Free energy of a lattice gas with plaquette interactions

Each site of the infinite square lattice is empty (0) or occupied (1). Every 2×2 block has Boltzmann weight 2 with no particle, one particle, just a diagonal pair, three particles or four particles; 1 with just an adjacent pair. Bound κ = lim Z^(1/N), where Z sums these weights on a rectangle of N sites with free boundaries. The free energy per site is −kT ln κ.

Bounds are rounded outwards (lower ones down, upper ones up), and the gaps between them come from the printed numbers.

Let λₙ and μₙ be the growth factors of Z per row on an open strip and on a cylinder, with rows of n sites. Building Z column by column instead uses a matrix S that is symmetric, because the weights are mirror symmetric. Rayleigh's principle for S, with half of a strip as trial vector, gives κ^(n−m) ≥ λₙ/λₘ for odd m < n, and tr Sⁿ gives κⁿ ≤ μₙ for even n (Calkin–Wilf).

Each growth factor is the top eigenvalue of a transfer matrix T. Rows equivalent under spatial symmetry or exchanging 0 with 1 form one class. Entry (i, j) sums the weights of all rows of class j that can follow one of class i.

Strip of 1, on 0 alone: λ₁ = 2.
Strip of 2, on 00, 01: T = [3 4; 4 3], so λ₂ = 7.
Cylinder of 2, joined both ways round, on 00, 01: T = [5 8; 8 5], so μ₂ = 13.
Strip of 3, on 000, 001, 010: T = [5 12 8; 6 12 6; 8 12 5] has the characteristic factor x² − 25x + 12, so λ₃ = (25 + √577)/2 ≈ 24.510.
Cylinder of 3, on 000, 001: T = [9 36; 12 30], so μ₃ = (39 + 3√241)/2 ≈ 42.786.
Strip of 4, on 0000, 0001, 0010, 0011, 0101, 0110: T = [9 20 24 8 16 12; 10 18 26 12 12 8; 12 26 18 8 10 12; 8 24 16 6 12 16; 16 24 20 12 9 8; 12 16 24 16 8 6] has the characteristic factor x³ − 91x² + 450x − 504, so λ₄ ≈ 85.825.
Cylinder of 4, on 0000, 0001, 0011, 0101: T = [17 80 32 32; 20 80 32 20; 16 64 40 16; 32 80 32 17] maps (18, 17, 15, 18) to (2722, 2560, 2264, 2722), so 2560/17 ≤ μ₄ ≤ 2722/18. Numerically, μ₄ ≈ 150.84.
Strip of 5, on 00000, 00001, 00010, 00011, 00100, 00101, 00110, 01001, 01010, 01110: T = [17 36 40 24 20 48 32 48 32 20; 18 30 42 36 24 48 36 36 24 12; 20 42 40 36 20 42 32 36 20 20; 12 36 36 30 12 36 36 48 24 24; 20 48 40 24 8 24 32 48 20 32; 24 48 42 36 12 30 36 36 18 24; 16 36 32 36 16 36 40 36 16 16; 24 36 36 48 24 36 36 30 12 12; 32 48 40 48 20 36 32 24 17 20; 20 24 40 48 32 48 32 24 20 8] maps (25, 24, 24, 23, 23, 24, 22, 23, 25, 23) to (7481, 7206, 7256, 6906, 6968, 7206, 6568, 6906, 7481, 6968), so 6568/22 ≤ λ₅ ≤ 6968/23. Numerically, λ₅ ≈ 300.52.
Cylinder of 6, on 000000, 000001, 000011, 000101, 000111, 001001, 001011, 010101: T = [65 408 240 480 96 240 384 128; 68 396 288 420 144 192 336 80; 40 288 324 336 144 168 384 64; 80 420 336 396 192 144 288 68; 32 288 288 384 180 192 336 80; 80 384 336 288 192 180 288 32; 64 336 384 288 168 144 324 40; 128 480 384 408 240 96 240 65] maps (52, 49, 44, 49, 45, 45, 44, 52) to (96124, 90256, 81176, 90256, 82948, 82948, 81176, 96124), so 90256/49 ≤ μ₆ ≤ 96124/52. Numerically, μ₆ ≈ 1843.7.

Each eigenvalue lies between a Rayleigh quotient and the largest ratio (Tv)ᵢ/vᵢ of a positive vector (Collatz–Wielandt), and what follows uses those enclosures unrounded, or the exact values. The table takes the best m, and gives the least gap so far in ln κ over the estimated entropy, Δ ≈ 0.658 per site.
n | m | κ ≥ | κ ≤ | gap/Δ | time
2 | 1 | 3.5000 | 3.6056 | 4.5% | <0.01 s
3 | 1 | 3.5007 | – | 4.5% | <0.01 s
4 | 3 | 3.5015 | 3.5046 | 0.13% | <0.01 s
5 | 3 | 3.5015 | – | 0.13% | <0.01 s
6 | 5 | 3.50158 | 3.50172 | 0.0061% | <0.01 s
7 | 5 | 3.50158 | – | 0.0061% | <0.01 s
8 | 7 | 3.5015889 | 3.5015962 | 0.00032% | <0.01 s
9 | 7 | 3.5015889 | – | 0.00032% | <0.01 s
10 | 9 | 3.50158894 | 3.50158940 | 2.0×10⁻⁵% | <0.01 s
11 | 9 | 3.50158894 | – | 2.0×10⁻⁵% | <0.01 s
12 | 11 | 3.501588941 | 3.501588973 | 1.4×10⁻⁶% | 0.04 s

Parity matters here: μ₃^(1/3) = 3.4976 is below κ.

Altogether 1.2532168486 ≤ ln κ ≤ 1.2532168578. With all weights raised to the powers 1 ∓ 0.0002, μ₁₂ gives κ ≤ 3.501171872 and κ ≤ 3.502006132. As ln κ is convex in that power, chords to κ ≥ 3.501588941 bound its slope, the mean log weight per site: 0.59557 ≤ ⟨ln w⟩ ≤ 0.59569. So the entropy has 0.65752 ≤ ln κ − ⟨ln w⟩ ≤ 0.65765.